A quantum dot of 24 unit cubes in three layers

Layer 1:
· A B ·
C D E ·
F G H ·
I J K ·

Layer 2:
· L M ·
N O P ·
Q R S ·
T U V W

Layer 3:
· · · ·
· · · ·
X · · ·
· · · ·

Layers are stacked along z, with x to the right and y up the page. Bound the lowest eigenvalue λ of the continuum −∇² in the union of A to X, with ψ = 0 on its surface. Is the seven-point finite-difference eigenvalue a bound here?

Bounds are rounded outwards (lower ones down, upper ones up). Gaps come from the printed bounds.

Enlarging the dot lowers λ, so the enclosing 4×4×3 box gives λ ≥ π²(1/16 + 1/16 + 1/9) ≥ 2.330. The ball of the same volume 24, with a radius just under 1.7895, lies lower too (Faber–Krahn), so λ ≥ π²/1.7895² ≥ 3.082. Along a wall-to-wall chord of length ℓ, the kinetic energy is at least π²/ℓ² per unit probability. Summed over the axis-parallel chords through a point, 1/ℓ² is 1/9 + 1/9 + 1/9 = 1/3 in F and Q; 1/16 + 1/16 + 1/4 = 3/8 in U and V; 1/16 + 1/9 + 1/4 = 61/144 in D, E, G, H, J, K, O, P, R, S and T; 1/9 + 1/9 + 1/4 = 17/36 in C, I and N; 1/16 + 1/4 + 1/4 = 9/16 in A, B, L and M; 1/16 + 1 + 1 = 33/16 in W; and no less in X. So λ ≥ π²/3 ≥ 3.289.

A plane section, which costs at least its own lowest level (certified separately), can replace two of the chords. Each cube then pays for its section and for the chord normal to it.

normal | sections and their lower bounds | a cheapest cube | λ ≥
x | ADGJLORU, BEHKMPSV 3.08; CFINQTX 3.26; W 19.73 | U: 3.08 + π²/16 | 3.69
y | FGHQRSX 3.47; IJKTUVW 3.49; CDENOP 3.56; ABLM 4.93 | G: 3.47 + π²/16 | 4.08
z | LMNOPQRSTUVW 1.92; ABCDEFGHIJK 1.94; X 19.73 | Q: 1.92 + π²/9 | 3.01

The inscribed 3×3×2 box CDEFGHIJKNOPQRSTUV gives λ ≤ 17π²/36 ≤ 4.661. A better trial state mixes the normalized ground states of two boxes, each extended by zero: u₁ on CDEFGHIJKNOPQRSTUV (3×3×2, level 4.661) and u₂ on ABDEGHJKLMOPRSUV (2×4×2, level 5.552). Where they overlap, (∫uᵢuⱼ, ∫∇uᵢ·∇uⱼ) is (0.722, 3.02) for u₁u₂. These are rounded to the safe side, and ψ = 10u₁ + 3u₂ has ∫ψ² ≥ 152.32 and ∫|∇ψ|² ≤ 697.268, so λ ≤ 4.578.

Hersch's method gives each shared face its own number p, and adds p∫ψ² over that face to the energy on one side and −p∫ψ² on the other, which changes nothing in total. Each cube then separates into intervals with these Robin coefficients at their ends (∞ at walls), and λ is at least the lowest cube's level. The table gives each interval's two coefficients and its ground state, with rounded constants and coordinates measured within the cube, and adds up the exact levels, each rounded down.

cube | x ends: ground state | y | z | level ≥
A | (∞, 0.45): sin(1.81x) | (−1.44, ∞): sinh(1.20(1−y)) | (∞, 0): sin(πz/2) | 3.290 − 1.442 + 2.467 = 4.315
B | (−0.45, ∞): sin(1.22(1−x)) | (−0.87, ∞): sin(0.616(1−y)) | (∞, 0): sin(πz/2) | 1.479 + 0.380 + 2.467 = 4.326
C | (∞, −0.97): sin(0.299x) | (−0.25, ∞): sin(1.39(1−y)) | (∞, −0.08): sin(1.52z) | 0.089 + 1.941 + 2.304 = 4.334
D | (0.97, 0.49): cos(1.12x − 0.71) | (−0.24, 1.44): sin(0.776(1−y) + 0.49) | (∞, −0.01): sin(1.56z) | 1.262 + 0.602 + 2.447 = 4.311
E | (−0.49, ∞): sin(1.18(1−x)) | (−0.15, 0.87): cos(0.687y + 0.21) | (∞, 0): sin(πz/2) | 1.382 + 0.472 + 2.467 = 4.321
F | (∞, −0.62): sin(1.03x) | (0.68, 0.25): cos(0.910y − 0.64) | (∞, −0.02): sin(1.56z) | 1.057 + 0.827 + 2.427 = 4.311
G | (0.62, 0.58): cos(1.04x − 0.54) | (0.71, 0.24): cos(0.916y − 0.66) | (∞, −0.04): sin(1.54z) | 1.088 + 0.838 + 2.386 = 4.312
H | (−0.58, ∞): sin(1.08(1−x)) | (0.67, 0.15): cos(0.846y − 0.67) | (∞, −0.01): sin(1.56z) | 1.159 + 0.715 + 2.447 = 4.321
I | (∞, −0.58): sin(1.08x) | (∞, −0.68): sin(0.949y) | (∞, −0.1): sin(1.50z) | 1.159 + 0.900 + 2.263 = 4.322
J | (0.58, 0.57): cos(1.02x − 0.52) | (∞, −0.71): sin(0.906y) | (∞, −0.01): sin(1.56z) | 1.047 + 0.821 + 2.447 = 4.315
K | (−0.57, ∞): sin(1.09(1−x)) | (∞, −0.67): sin(0.963y) | (∞, −0.12): sin(1.49z) | 1.184 + 0.927 + 2.221 = 4.332
L | (∞, 0.45): sin(1.81x) | (−1.44, ∞): sinh(1.20(1−y)) | (0, ∞): cos(πz/2) | 3.290 − 1.442 + 2.467 = 4.315
M | (−0.45, ∞): sin(1.22(1−x)) | (−0.87, ∞): sin(0.616(1−y)) | (0, ∞): cos(πz/2) | 1.479 + 0.380 + 2.467 = 4.326
N | (∞, −0.92): sin(0.486x) | (−0.46, ∞): sin(1.21(1−y)) | (0.08, ∞): sin(1.62(1−z)) | 0.236 + 1.455 + 2.624 = 4.315
O | (0.92, 0.5): cos(1.11x − 0.69) | (−0.25, 1.44): sin(0.766(1−y) + 0.49) | (0.01, ∞): sin(1.58(1−z)) | 1.238 + 0.587 + 2.487 = 4.312
P | (−0.5, ∞): sin(1.17(1−x)) | (−0.13, 0.87): cos(0.707y + 0.18) | (0, ∞): cos(πz/2) | 1.358 + 0.499 + 2.467 = 4.324
Q | (∞, −0.43): sin(1.24x) | (0.87, 0.46): cos(1.08y − 0.68) | (0.02, 3.93): sin(1.27(1−z) + 0.31) | 1.527 + 1.167 + 1.621 = 4.315
R | (0.43, 0.56): cos(0.954x − 0.42) | (0.72, 0.25): cos(0.925y − 0.66) | (0.04, ∞): sin(1.60(1−z)) | 0.910 + 0.856 + 2.546 = 4.312
S | (−0.56, ∞): sin(1.10(1−x)) | (0.57, 0.13): cos(0.789y − 0.63) | (0.01, ∞): sin(1.58(1−z)) | 1.209 + 0.622 + 2.487 = 4.318
T | (∞, −0.53): sin(1.13x) | (∞, −0.87): sin(0.616y) | (0.1, ∞): sin(1.63(1−z)) | 1.284 + 0.380 + 2.663 = 4.327
U | (0.53, 0.61): cos(1.02x − 0.48) | (∞, −0.72): sin(0.891y) | (0.01, ∞): sin(1.58(1−z)) | 1.038 + 0.794 + 2.487 = 4.319
V | (−0.61, 3.93): sin(0.657(1−x) + 0.17) | (∞, −0.57): sin(1.09y) | (0.12, ∞): sin(1.64(1−z)) | 0.431 + 1.184 + 2.701 = 4.316
W | (−3.93, ∞): sinh(3.93(1−x)) | (∞, ∞): sin(πy) | (∞, ∞): sin(πz) | −15.421 + 9.869 + 9.869 = 4.317
X | (∞, ∞): sin(πx) | (∞, ∞): sin(πy) | (−3.93, ∞): sinh(3.93(1−z)) | 9.869 + 9.869 − 15.421 = 4.317

Hence λ ≥ 4.311, set by D and F, which beats the planes' 4.08. Subdividing tightens this. Each row below uses the optimal p on its grid for the lower bound, and Rayleigh–Ritz with piecewise triquadratic functions for the upper one. Graded parts grow as 1:3:5 from both ends.

parts per side | numbers p | functions | lower | upper | gap/upper | time
1 | 43 | 97 | 4.316 | 4.426 | 2.5% | 20 ms
2 equal | 460 | 1115 | 4.346 | 4.396 | 1.1% | 0.1 s
4 equal | 4144 | 10519 | 4.367 | 4.391 | 0.55% | 1.8 s
4 graded | 4144 | 10519 | 4.372 | 4.389 | 0.39% | 2.0 s
6 graded | 14508 | 37427 | 4.3798 | 4.3879 | 0.18% | 21 s

On a box, the seven-point Laplacian always underestimates λ. On this region it gives, in floating point:

spacing | inner points | eigenvalue | verdict
1/2 | 97 | 4.2800 | too low
1/3 | 419 | 4.3507 | too low
1/4 | 1115 | 4.3723 | too low
1/6 | 4205 | 4.3850 | inside the enclosure
1/8 | 10519 | 4.3882 | too high

It errs on both sides, so it is no bound of either kind.